# A lower bound from local energies: 3 electrons in 4 orbitals of MgSi⁺ at 3.35 Å

MgSi⁺, with its nuclei 3.35 Å apart along z. We keep 3 electrons in 4 atom-centred combinations of ROHF/cc-pVTZ orbitals of the doublet, and freeze the other 22. They are 1 = s(Mg), 2 = p(Si→Mg), 3 = px(Si), 4 = px(Mg). Only the Coulomb integrals (pp|qq) and the larger exchange integrals (pq|pq) are kept, and the mean field of the others is included in h.

H = Σ h_pq E_pq + ½ Σ (pq|rs) (E_pq E_rs − δ_qr E_ps), where E_pq = a†_p↑ a_q↑ + a†_p↓ a_q↓. It is defined by these rounded integrals, in units of 10 millihartree, with h_pq = h_qp and (pq|rs) = (qp|rs) = (rs|pq). Any others are zero.
h11 = −87, h22 = −94, h33 = −91, h44 = −66, h12 = −6, h34 = −3
(11|11) = 31, (11|22) = 19, (11|33) = 17, (11|44) = 26, (22|22) = 39, (22|33) = 34, (22|44) = 15, (33|33) = 38, (33|44) = 14, (44|44) = 26
(14|14) = 5

Proved bounds are rounded outwards, and the gaps between them come from the printed numbers. Means, estimates and other approximate numbers below are rounded one at a time, so a list of them can miss its exact total in the last digit, and one that shows as zero may just be small. The bounds and gains that are used to compare choices come from unrounded coefficients, so a proof with rounded ones can differ from them. Choices that are combined are tuned again together, so their gains do not simply add.

The aim is to bound the lowest energy E with two up and one down electron from below, using only a guess at the sizes of the ground state's amplitudes.

## A trial state

For an upper bound use a Gutzwiller state ψ. Start from the determinant with these molecular orbitals, given as unnormalized combinations of orbitals 1 to 4:
two electrons in (2, 1, 0, 0)
one up electron in (0, 0, 10, 1)
Expand it in occupations of the original orbitals, and multiply each term by g_p for every doubly occupied p, with g = (0.6, 0.6, 1, 1).
Let z1 be the number of electrons in orbital 1 minus one, m1 its up electrons minus its down electrons, and so on. Summing exactly over the determinants of ψ gives, after rounding,
⟨z⟩ ≈ (0.38, −0.38, −0.01, −0.99)
⟨z²⟩ ≈ (0.43, 0.43, 0.01, 0.99)
The off-diagonal elements of h contribute −10.792 to its energy and the rest of H −200.198, both rounded up, so E ≤ −210.99.

## One square for each pair of determinants

Choose any positive number u_I for each determinant I. If H connects I and J by the element t, take the vector v = u_J |I⟩ ± u_I |J⟩, with the sign of t. The nonnegative operator |t| v v†/(u_I u_J) has that same element, and has |t| u_J/u_I and |t| u_I/u_J on its diagonal. Subtracting one of these for every such pair leaves a diagonal operator, with the values
e_I = H_II − Σ_J |H_IJ| u_J/u_I, summed over J ≠ I.
So E is at least the lowest of these local energies, which is Barta's inequality. The off-diagonal elements of H are the h_pq, for an electron that moves between p and q, and the exchange integrals (pq|pq), for two opposite spins that change places or a pair that moves. Measure the local energies from −202, the lowest H_II, and write a determinant by what each orbital holds.

Taking every u = 1 gives Gershgorin's bound.

The lowest local energies are those of these determinants, and of any with the same sum:
|↑↓↑0⟩: 0 − 2·6 − 3 = −15
|20↑0⟩: 2 − 2·6 − 5 − 3 = −18
|2↑00⟩: 3 − 6 − 5 = −8
So E ≥ −202 − 18 = −220. The mean local energy, weighted by u², is about 4.33.
That mean is the energy of u itself when the signs are ignored, so no choice of u can give a bound above it.

## Improving the guess

Raising u for a determinant raises its own local energy and lowers its neighbours'. So u should grow where the local energy is lowest. Take u to be a product of factors g^f, like a Jastrow factor, where each f is a simple function of the occupations. These are the families to try:
- each orbital's charge: z1, z2, z3, z4
- Gutzwiller factors: z1², z2², z3², z4²
- each orbital's spin: m1, m2, m3, m4
- spins across the strong hops: m1 m2, m3 m4
- charges across the strong hops: z1 z2, z3 z4
- both ends of a strong hop charged: z1² z2², z3² z4²
- other pairs of charges: z1 z3, z1 z4, z2 z3, z2 z4
- other coupled spins: m1 m4
A family is promising if it accounts for much of the variation in the local energy. So each round shows the share of its variance, weighted by u², that a least-squares fit gains from the family. But the bound depends only on the lowest local energies, so a family helps only if it tells those determinants from their neighbours. The last column is the lowest local energy with that family added, when all the g are tuned to make it highest (computed, not proved). We take the best by that column, for up to four rounds. After each choice we tune the g with a preference for values near 1, round them, and then adjust them in steps of 0.01 to raise the bound. That preference, as well as the rounding, can leave the bound below the value in the table.

## Round 1

| family | share of the variance | lowest local energy |
| --- | --- | --- |
| each orbital's charge | 42% | −12.8 |
| Gutzwiller factors | 26% | −14.4 |
| each orbital's spin | 1% | −15.9 |
| spins across the strong hops | 11% | −16.6 |
| charges across the strong hops | 21% | −16.1 |
| both ends of a strong hop charged | 19% | −16.6 |
| other pairs of charges | 43% | −15.0 |
| other coupled spins | 0% | −18.0 |

Take each orbital's charge. Tuning, rounding and adjusting the g gives
u = 0.99^(z1) · 0.99^(z2) · 1.95^(z3) · 0.54^(z4)

The lowest local energies are those of these determinants, and of any with the same sum, where the ratios are shown rounded:
|↑↓↑0⟩: 0 − 12·1.000 − 3·0.277 ≈ −12.83
|↑↓0↑⟩: 10 − 12·1.000 − 3·3.611 ≈ −12.83
|↓↑0↑⟩: 15 − 17·1.000 − 3·3.611 ≈ −12.83
So E ≥ −202 − 12.84 = −214.84. The mean local energy, weighted by u², is about 4.75.

## Round 2

| family | share of the variance | lowest local energy |
| --- | --- | --- |
| Gutzwiller factors | 14% | −11.1 |
| each orbital's spin | 4% | −12.8 |
| spins across the strong hops | 8% | −11.2 |
| charges across the strong hops | 1% | −11.1 |
| both ends of a strong hop charged | 10% | −11.2 |
| other pairs of charges | 18% | −12.8 |
| other coupled spins | 0% | −12.8 |

Take Gutzwiller factors. Tuning, rounding and adjusting the g gives
u = 1.43^(z1) · 1.08^(z2) · 1.08^(z3) · 0.6^(z4) · 1.01^(z1²) · 0.8^(z2²) · 0.91^(z3²) · 1.43^(z4²)

The lowest local energies are those of these determinants, and of any with the same sum, where the ratios are shown rounded:
|↑↓↑0⟩: 0 − 6·1.070 − 6·0.610 − 3·0.354 ≈ −11.14
|20↑0⟩: 2 − 12·0.9347 − 3·0.3535 − 5·0.1760 ≈ −11.16
|020↑⟩: 17 − 12·1.6387 − 3·2.8286 ≈ −11.15
So E ≥ −202 − 11.16 = −213.16. The mean local energy, weighted by u², is about −2.92.

## Round 3

| family | share of the variance | lowest local energy |
| --- | --- | --- |
| each orbital's spin | 7% | −11.1 |
| spins across the strong hops | 10% | −11.1 |
| charges across the strong hops | 0% | −11.0 |
| both ends of a strong hop charged | 0% | −11.1 |
| other pairs of charges | 31% | −9.5 |
| other coupled spins | 0% | −11.1 |

Take other pairs of charges. Tuning, rounding and adjusting the g gives
u = 1.24^(z1) · 1.03^(z2) · 1.28^(z3) · 0.61^(z4) · 0.78^(z1²) · 0.78^(z2²) · 0.72^(z3²) · 1.39^(z4²) · 1.2^(z1 z3) · 0.88^(z1 z4) · 0.91^(z2 z3) · 1.37^(z2 z4)

The lowest local energies are those of these determinants, and of any with the same sum, where the ratios are shown rounded:
|↑↓↑0⟩: 0 − 6·1.14028 − 6·0.32461 − 3·0.24685 ≈ −9.53
|20↑0⟩: 2 − 12·0.877 − 5·0.129 − 3·0.120 ≈ −9.53
|↑↓0↑⟩: 10 − 3·4.051 − 6·0.666 − 6·0.555 ≈ −9.48
So E ≥ −202 − 9.53 = −211.53. The mean local energy, weighted by u², is about −4.62.

## Round 4

| family | share of the variance | lowest local energy |
| --- | --- | --- |
| each orbital's spin | 16% | −9.5 |
| spins across the strong hops | 26% | −9.5 |
| charges across the strong hops | 0% | −9.5 |
| both ends of a strong hop charged | 2% | −9.5 |
| other coupled spins | 1% | −9.5 |

None of these beats the previous table's best by more than 2 millihartree, so stop.

## Where the slack is

The bound is about 0.54 below the upper bound. In ψ the squares account for 0.50 of that, and local energies above the lowest for 0.04. A perfect u would give about −211.40 (computed, not proved), which is the lowest energy if every off-diagonal element of H is made negative. That is E itself, to these digits, so the fermions' signs cost nothing here.

## Result

So −211.53 ≤ E ≤ −210.99 is proved for this Hamiltonian. The window is 0.54 wide (about 5.4 millihartree). Diagonalizing in floating point gives E ≈ −211.40, which isn't part of the proof.

# The same method for 6 electrons in 5 orbitals of thioacetaldehyde with its C2–H7 bond stretched to 1.85 Å

Thioacetaldehyde (C₂H₄S, SMILES CC=S, with its heavy atoms numbered from the left), with its C2–H7 bond stretched from 1.09 to 1.85 Å. Its heavy atoms lie in the xy plane. Bond lengths in Å: C2–S 1.61. We keep 6 electrons in 5 atom-centred combinations of RHF/cc-pVDZ orbitals, and freeze the other 26. They are 1 = sp(C2→H7), 2 = s(H7), 3 = pz(C2), 4 = pz(S), 5 = p(S). Only the Coulomb integrals (pp|qq) and the larger exchange integrals (pq|pq) are kept, and the mean field of the others is included in h.

H = Σ h_pq E_pq + ½ Σ (pq|rs) (E_pq E_rs − δ_qr E_ps), where E_pq = a†_p↑ a_q↑ + a†_p↓ a_q↓. It is defined by these rounded integrals, in units of 10 millihartree, with h_pq = h_qp and (pq|rs) = (qp|rs) = (rs|pq). Any others are zero.
h11 = −213, h22 = −159, h33 = −203, h44 = −199, h55 = −199, h12 = −14, h15 = −9, h25 = 2, h34 = −12
(11|11) = 68, (11|22) = 34, (11|33) = 56, (11|44) = 27, (11|55) = 27, (22|22) = 65, (22|33) = 27, (22|44) = 17, (22|55) = 18, (33|33) = 61, (33|44) = 29, (33|55) = 28, (44|44) = 48, (44|55) = 42, (55|55) = 47
(13|13) = 4, (45|45) = 3

The aim is to bound the lowest energy E with three up and three down electrons from below, using only a guess at the sizes of the ground state's amplitudes.

## A trial state

For an upper bound use a Gutzwiller state ψ. Start from the determinant with these molecular orbitals, given as unnormalized combinations of orbitals 1 to 5:
two electrons in each of (7, 10, 0, 0, 0), (0, 0, 3, 5, 0) and (1, −2, 0, 0, 10)
Expand it in occupations of the original orbitals, and multiply each term by g_p for every doubly occupied p, with g = (0.8, 0.4, 0.6, 0.6, 0.7).
Summing exactly over the determinants of ψ gives, after rounding,
⟨z⟩ ≈ (0.05, 0.03, −0.28, 0.28, 0.92)
⟨z²⟩ ≈ (0.28, 0.25, 0.36, 0.36, 0.92)
The off-diagonal elements of h contribute −49.936 to its energy and the rest of H −695.317, both rounded up, so E ≤ −745.25.

## One square for each pair of determinants

The off-diagonal elements of H are the h_pq, for an electron that moves between p and q, and the exchange integrals (pq|pq), for two opposite spins that change places or a pair that moves. Measure the local energies from −712, the lowest H_II, and write a determinant by what each orbital holds.

Taking every u = 1 gives Gershgorin's bound.

The lowest local energies are those of these determinants, and of any with the same sum:
|↑↓↑↓2⟩: 0 − 2·14 − 2·12 − 9 − 2 = −63
|↑↓↑2↓⟩: 1 − 2·14 − 2·9 − 12 = −57
|↑↓↓↑2⟩: 4 − 2·14 − 2·12 − 9 − 4 − 2 = −63
So E ≥ −712 − 63 = −775. The mean local energy, weighted by u², is about −0.08.

## Improving the guess

Take u to be a product of factors g^f, like a Jastrow factor, where each f is a simple function of the occupations. These are the families to try:
- each orbital's charge: z1, z2, z3, z4, z5
- Gutzwiller factors: z1², z2², z3², z4², z5²
- spins across the strong hops: m1 m2, m1 m5, m3 m4
- charges across the strong hops: z1 z2, z1 z5, z3 z4
- both ends of a strong hop charged: z1² z2², z1² z5², z3² z4²
- other pairs of charges: z1 z3, z1 z4, z2 z3, z3 z5, z4 z5
- other coupled spins: m1 m3, m2 m5, m4 m5
The last column is the lowest local energy with that family added, when all the g are tuned to make it highest (computed, not proved).

## Round 1

| family | share of the variance | lowest local energy |
| --- | --- | --- |
| each orbital's charge | 56% | −58.4 |
| Gutzwiller factors | 26% | −47.1 |
| spins across the strong hops | 14% | −50.1 |
| charges across the strong hops | 13% | −51.8 |
| both ends of a strong hop charged | 12% | −50.7 |
| other pairs of charges | 24% | −63.0 |
| other coupled spins | 1% | −59.9 |

Take Gutzwiller factors. Tuning, rounding and adjusting the g gives
u = 0.99^(z1²) · 0.65^(z2²) · 0.61^(z3²) · 1.49^(z4²) · 1.42^(z5²)

The lowest local energies are those of these determinants, and of any with the same sum, where the ratios are shown rounded:
|↑↓↑2↓⟩: 1 − 18·1.4058 − 28·0.6435 − 12·0.4094 ≈ −47.24
|2↑02↓⟩: 9 − 24·1.100 − 9·1.434 − 14·0.657 − 4·1.000 − 4·0.923 ≈ −47.20
|20022⟩: 31 − 28·1.5540 − 24·1.1002 − 4·1.0834 − 4·1.0000 ≈ −47.25
So E ≥ −712 − 47.26 = −759.26. The mean local energy, weighted by u², is about −5.02.

## Round 2

| family | share of the variance | lowest local energy |
| --- | --- | --- |
| each orbital's charge | 41% | −43.3 |
| spins across the strong hops | 6% | −47.1 |
| charges across the strong hops | 32% | −44.8 |
| both ends of a strong hop charged | 2% | −47.1 |
| other pairs of charges | 27% | −42.3 |
| other coupled spins | 2% | −47.1 |

Take other pairs of charges. Tuning, rounding and adjusting the g gives
u = 0.87^(z1²) · 0.76^(z2²) · 0.49^(z3²) · 1.36^(z4²) · 1.29^(z5²) · 0.71^(z1 z3) · 1.12^(z1 z4) · 0.75^(z2 z3) · 1.3^(z4 z5)

The lowest local energies are those of these determinants, and of any with the same sum, where the ratios are shown rounded:
|↑↓↑2↓⟩: 1 − 9·1.303 − 14·0.741 − 9·0.967 − 14·0.590 − 12·0.360 ≈ −42.38
|02↑↓2⟩: 32 − 28·1.51240 − 18·0.89103 − 12·0.73225 − 12·0.60647 ≈ −42.45
|022↑↓⟩: 50 − 28·1.4317 − 12·2.3460 − 9·1.0528 − 4·1.7778 − 2·2.2632 − 3·1.0000 ≈ −42.35
So E ≥ −712 − 42.46 = −754.46. The mean local energy, weighted by u², is about −10.39.

## Round 3

| family | share of the variance | lowest local energy |
| --- | --- | --- |
| each orbital's charge | 55% | −36.1 |
| spins across the strong hops | 8% | −40.7 |
| charges across the strong hops | 55% | −36.2 |
| both ends of a strong hop charged | 1% | −39.9 |
| other coupled spins | 4% | −40.7 |

Take each orbital's charge. Tuning, rounding and adjusting the g gives
u = 0.94^(z1²) · 0.63^(z2²) · 0.81^(z3²) · 0.79^(z4²) · 0.92^(z5²) · 1.33^(z1 z3) · 1.14^(z1 z4) · 1.4^(z2 z3) · 0.98^(z3 z5) · 0.52^(z4 z5) · 0.77^(z1) · 0.83^(z2) · 0.49^(z3) · 1.35^(z4) · 2.38^(z5)

The lowest local energies are those of these determinants, and of any with the same sum, where the ratios are shown rounded:
|↑↓↑2↓⟩: 1 − 9·1.22 − 14·0.63 − 14·0.56 − 9·0.61 − 12·0.37 ≈ −36.57
|20022⟩: 31 − 28·1.5168 − 24·0.8908 − 4·0.8100 − 4·0.1527 ≈ −36.70
|↑220↓⟩: 105 − 24·3.075 − 9·4.318 − 14·1.154 − 2·5.637 − 9·0.173 ≈ −36.65
So E ≥ −712 − 36.71 = −748.71. The mean local energy, weighted by u², is about −20.27.

## Round 4

| family | share of the variance | lowest local energy |
| --- | --- | --- |
| spins across the strong hops | 27% | −36.1 |
| charges across the strong hops | 0% | −36.1 |
| both ends of a strong hop charged | 1% | −36.1 |
| other coupled spins | 7% | −36.1 |

None of these beats the previous table's best by more than 2 millihartree, so stop.

## Where the slack is

The bound is about 3.46 below the upper bound. In ψ the squares account for 1.99 of that, and local energies above the lowest for 1.46. Rounding accounts for the remaining 0.01. A perfect u would give about −746.24 (computed, not proved), which is the lowest energy if every off-diagonal element of H is made negative. The rest of the way to E is the price of ignoring the signs, which can't all be favourable around every loop of moves.

## Result

So −748.71 ≤ E ≤ −745.25 is proved for this Hamiltonian. The window is 3.46 wide (about 35 millihartree). Diagonalizing in floating point gives E ≈ −746.22, which isn't part of the proof.

# The same method for the π electrons of the pentadienyl cation with its C3–C4 bond stretched to 1.80 Å

The pentadienyl cation (C₅H₇⁺, SMILES C=C[CH+]C=C, with its heavy atoms numbered from the left), with its C3–C4 bond stretched from 1.40 to 1.80 Å. Bond lengths in Å: C1–C2, C4–C5 1.36; C2–C3 1.40. We keep 4 electrons in 5 atom-centred combinations of RHF/6-31G orbitals, and freeze the other 32. They are 1 = p(C1), 2 = p(C2), 3 = p(C3), 4 = p(C4), 5 = p(C5). Only the Coulomb integrals (pp|qq) are kept, and the mean field of the others is included in h. Off-diagonal elements of h that are smaller than 30 millihartree are dropped.

H = Σ h_pq E_pq + ½ Σ (pq|rs) (E_pq E_rs − δ_qr E_ps), where E_pq = a†_p↑ a_q↑ + a†_p↓ a_q↓. It is defined by these rounded integrals, in units of 5 millihartree, with h_pq = h_qp and (pq|rs) = (qp|rs) = (rs|pq). Any others are zero.
h11 = −213, h22 = −253, h33 = −250, h44 = −253, h55 = −219, h12 = −28, h23 = −27, h34 = −14, h45 = −28
(11|11) = 124, (11|22) = 65, (11|33) = 41, (11|44) = 25, (11|55) = 20, (22|22) = 126, (22|33) = 64, (22|44) = 36, (22|55) = 26, (33|33) = 126, (33|44) = 54, (33|55) = 37, (44|44) = 123, (44|55) = 65, (55|55) = 123

The aim is to bound the lowest energy E with two up and two down electrons from below, using only a guess at the sizes of the ground state's amplitudes.

## A trial state

For an upper bound use a Gutzwiller state ψ. Start from the determinant with these molecular orbitals, given as unnormalized combinations of orbitals 1 to 5:
two electrons in each of (18, 20, 13, 0, −2) and (−2, 0, 5, 18, 20)
Expand it in occupations of the original orbitals, and multiply each term by g_p for every doubly occupied p, with g = (0.45, 0.9, 0.55, 0.85, 0.45).
Summing exactly over the determinants of ψ gives, after rounding,
⟨z⟩ ≈ (−0.37, −0.01, −0.54, 0.06, −0.14)
⟨z²⟩ ≈ (0.44, 0.40, 0.58, 0.32, 0.31)
The off-diagonal elements of h contribute −128.971 to its energy and the rest of H −670.079, both rounded up, so E ≤ −799.05.

## One square for each pair of determinants

The off-diagonal elements of H are the h_pq, for an electron that moves between p and q. Measure the local energies from −701, the lowest H_II, and write a determinant by what each orbital holds.

Taking every u = 1 gives Gershgorin's bound.

The lowest local energies are those of these determinants, and of any with the same sum:
|↑↓0↑↓⟩: 0 − 4·28 − 27 − 14 = −153
|0↑↓↑↓⟩: 8 − 3·28 − 2·27 − 2·14 = −158
|↑↓↑↓0⟩: 17 − 3·28 − 2·27 − 2·14 = −149
So E ≥ −701 − 158 = −859. The mean local energy, weighted by u², is about −41.12.

## Improving the guess

Take u to be a product of factors g^f, like a Jastrow factor, where each f is a simple function of the occupations. These are the families to try:
- each orbital's charge: z1, z2, z3, z4, z5
- Gutzwiller factors: z1², z2², z3², z4², z5²
- spins across the strong hops: m1 m2, m2 m3, m3 m4, m4 m5
- charges across the strong hops: z1 z2, z2 z3, z3 z4, z4 z5
- both ends of a strong hop charged: z1² z2², z2² z3², z3² z4², z4² z5²
- other pairs of charges: z1 z3, z1 z4, z2 z4, z2 z5, z3 z5
The last column is the lowest local energy with that family added, when all the g are tuned to make it highest (computed, not proved).

## Round 1

| family | share of the variance | lowest local energy |
| --- | --- | --- |
| each orbital's charge | 4% | −150.9 |
| Gutzwiller factors | 41% | −135.3 |
| spins across the strong hops | 23% | −134.2 |
| charges across the strong hops | 29% | −144.4 |
| both ends of a strong hop charged | 24% | −140.0 |
| other pairs of charges | 48% | −158.0 |

Take spins across the strong hops. Tuning, rounding and adjusting the g gives
u = 0.87^(m1 m2) · 1.05^(m2 m3) · 0.9^(m3 m4) · 0.81^(m4 m5)

The lowest local energies are those of these determinants, and of any with the same sum, where the ratios are shown rounded:
|0↑↓↓↑⟩: 8 − 54·1.1667 − 56·0.9000 − 28·1.0500 ≈ −134.80
|0↑↓↑↓⟩: 8 − 54·0.9450 − 56·0.7290 − 28·1.0500 − 28·0.7655 ≈ −134.69
|020↑↓⟩: 38 − 56·1.1494 − 70·0.8100 − 27·1.0582 − 27·0.8571 ≈ −134.78
So E ≥ −701 − 134.8 = −835.8. The mean local energy, weighted by u², is about −49.52.

## Round 2

| family | share of the variance | lowest local energy |
| --- | --- | --- |
| each orbital's charge | 3% | −119.1 |
| Gutzwiller factors | 21% | −123.1 |
| charges across the strong hops | 37% | −112.4 |
| both ends of a strong hop charged | 13% | −118.8 |
| other pairs of charges | 41% | −108.0 |

Take other pairs of charges. Tuning, rounding and adjusting the g gives
u = 0.69^(m1 m2) · 0.86^(m2 m3) · 0.91^(m3 m4) · 0.62^(m4 m5) · 1.39^(z1 z3) · 0.92^(z1 z4) · 1.01^(z2 z4) · 1.19^(z2 z5) · 1.35^(z3 z5)

The lowest local energies are those of these determinants, and of any with the same sum, where the ratios are shown rounded:
|↑0↓20⟩: 54 − 27·1.6606 − 28·1.5043 − 28·1.2457 − 28·1.0727 − 14·0.7481 ≈ −108.35
|0↑↓02⟩: 73 − 28·1.9265 − 28·1.5954 − 27·1.0433 − 28·0.7934 − 27·0.7089 − 14·0.9625 ≈ −108.61
|↑0↓02⟩: 78 − 28·2.0883 − 28·1.7293 − 28·1.2604 − 27·1.2649 − 14·0.7334 ≈ −108.60
So E ≥ −701 − 108.62 = −809.62. The mean local energy, weighted by u², is about −71.39.

## Round 3

| family | share of the variance | lowest local energy |
| --- | --- | --- |
| each orbital's charge | 9% | −106.4 |
| Gutzwiller factors | 6% | −104.4 |
| charges across the strong hops | 25% | −103.9 |
| both ends of a strong hop charged | 3% | −103.5 |

Take both ends of a strong hop charged. Tuning, rounding and adjusting the g gives
u = 0.71^(m1 m2) · 0.86^(m2 m3) · 0.93^(m3 m4) · 0.45^(m4 m5) · 1.55^(z1 z3) · 0.92^(z1 z4) · 0.91^(z2 z4) · 1.05^(z2 z5) · 1.3^(z3 z5) · 0.96^(z1² z2²) · 0.94^(z2² z3²) · 1.39^(z4² z5²)

The lowest local energies are those of these determinants, and of any with the same sum, where the ratios are shown rounded:
|↑0↓↑↓⟩: 8 − 27·1.3099 − 28·1.1628 − 28·0.6712 − 28·0.5042 − 14·0.4323 − 14·0.3580 ≈ −103.90
|↑0↓20⟩: 54 − 27·1.58685 − 28·1.48985 − 28·1.28857 − 28·1.09538 − 14·0.47338 ≈ −103.94
|20020⟩: 116 − 56·2.2790 − 56·1.1585 − 28·0.9705 ≈ −103.67
So E ≥ −701 − 103.94 = −804.94. The mean local energy, weighted by u², is about −71.37.

## Round 4

| family | share of the variance | lowest local energy |
| --- | --- | --- |
| each orbital's charge | 13% | −103.1 |
| Gutzwiller factors | 2% | −103.2 |
| charges across the strong hops | 31% | −102.7 |

Take charges across the strong hops. Tuning, rounding and adjusting the g gives
u = 0.7^(m1 m2) · 0.9^(m2 m3) · 0.93^(m3 m4) · 0.45^(m4 m5) · 1.66^(z1 z3) · 0.92^(z1 z4) · 0.96^(z2 z4) · 1.11^(z2 z5) · 1.25^(z3 z5) · 0.91^(z1² z2²) · 0.9^(z2² z3²) · 1.18^(z4² z5²) · 0.89^(z1 z2) · 1.1^(z2 z3) · 0.96^(z3 z4) · 0.85^(z4 z5)

The lowest local energies are those of these determinants, and of any with the same sum, where the ratios are shown rounded:
|0↑↓↑↓⟩: 8 − 27·1.1623 − 28·0.9000 − 28·0.6315 − 28·0.5345 − 14·0.7079 − 27·0.3341 − 14·0.2174 ≈ −103.21
|↑↓↑0↓⟩: 19 − 28·1.0753 − 14·2.0000 − 54·0.5155 − 28·0.6722 − 28·0.6173 ≈ −103.05
|020↑↓⟩: 38 − 56·1.0287 − 27·0.8603 − 28·0.7647 − 27·0.7441 − 28·0.5104 − 14·0.3175 ≈ −103.07
So E ≥ −701 − 103.21 = −804.21. The mean local energy, weighted by u², is about −80.60.

## Where the slack is

The bound is about 5.16 below the upper bound. In ψ the squares account for 2.63 of that, and local energies above the lowest for 2.53. A perfect u would make all the local energies equal, and give about −799.37 (computed, not proved), which is the lowest energy if every off-diagonal element of H is made negative. That is E itself, to these digits, so the fermions' signs cost nothing here.

## Result

So −804.21 ≤ E ≤ −799.05 is proved for this Hamiltonian. The window is 5.16 wide (about 26 millihartree). Diagonalizing in floating point gives E ≈ −799.37, which isn't part of the proof.